Anticommutation bounds for the XYZ model on a 7-site fragment of the body-centred cubic lattice

With Pauli matrices X, Y, Z on 7 sites, H is the sum of
XᵢXⱼ + 2YᵢYⱼ + 4ZᵢZⱼ on i–j = 1–5, 2–5, 2–6, 3–6, 4–5, 4–6, 5–7, 6–7
Bound its lowest eigenvalue E₀.

Bounds, including those on the stars' eigenvalues, are rounded outwards (lower ones down, upper ones up). Percentages come from the printed bounds.

The 24 terms alone give E₀ ≥ −8×1 − 8×2 − 8×4 = −56. If strings P anticommute in pairs, (Σ cP)² = Σ c². Split H into such groups, and add up their minima:
  X₁X₅ + 4Z₂Z₅ + 2Y₅Y₇ ≥ −√21
  2Y₁Y₅ + 4Z₄Z₅ + X₅X₇ ≥ −√21
  4Z₁Z₅ + X₂X₅ + 2Y₄Y₅ ≥ −√21
  2Y₂Y₅ + X₄X₅ + 4Z₅Z₇ ≥ −√21
  X₂X₆ + 4Z₃Z₆ + 2Y₄Y₆ ≥ −√21
  2Y₂Y₆ + X₄X₆ + 4Z₆Z₇ ≥ −√21
  4Z₂Z₆ + X₃X₆ + 2Y₆Y₇ ≥ −√21
  2Y₃Y₆ + 4Z₄Z₆ + X₆X₇ ≥ −√21
So E₀ ≥ −8×√21 ≥ −36.661.

Or split H into stars, each with half of each of one site's bonds. Their lowest eigenvalues are at least −3.5 for {1,3}, −4.925 for {2,4,7} and −8.723 for {5,6}, so E₀ ≥ −39.221.

From above, take a stabilizer state with Z₁Z₅ = Z₂Z₅ = Z₂Z₆ = Z₃Z₆ = Z₄Z₅ = Z₅Z₇ = −1. Then Z₄Z₆ = Z₂Z₅·Z₂Z₆·Z₄Z₅ = −1 and Z₆Z₇ = Z₂Z₅·Z₂Z₆·Z₅Z₇ = −1. The other 16 terms average 0, as each anticommutes with one of these (X₁X₅ with Z₂Z₅, Y₁Y₅ with Z₂Z₅, X₂X₅ with Z₁Z₅, Y₂Y₅ with Z₁Z₅, X₂X₆ with Z₂Z₅, Y₂Y₆ with Z₂Z₅, X₃X₆ with Z₂Z₆, Y₃Y₆ with Z₂Z₆, …). So E₀ ≤ −8×4 = −32.

Diagonalization certifies −34.45574 ≤ E₀ ≤ −34.45573. Relative to that upper bound, the groups are 6.4% off, the stars 14% and the stabilizer state 7.1%. A moment bound minimizes ⟨H⟩ requiring only ⟨O†O⟩ ≥ 0, for O in the span of 1 and:
  the 21 single Paulis (21 moments after symmetry): no gain over −56
  the 24 terms, knowing only which anticommute (Lovász): E₀ ≥ −36.661, 6.4% off
  the terms, with their true products (36 moments): E₀ ≥ −35.048, 1.7% off
  + all strings on a site or bond (69 moments): E₀ ≥ −34.696, 0.70% off
  + products of touching terms (183 moments, 0.4 s): E₀ ≥ −34.4559, <0.001% off
  + products of any two terms (258 moments, 2 s): E₀ ≥ −34.4558, <0.001% off

Uncertified means of each type of term:
term | Lovász | last relaxation | a ground state
XX | −0.218 | −0.194 | −0.194
YY | −0.436 | −0.212 | −0.212
ZZ | −0.873 | −0.922 | −0.922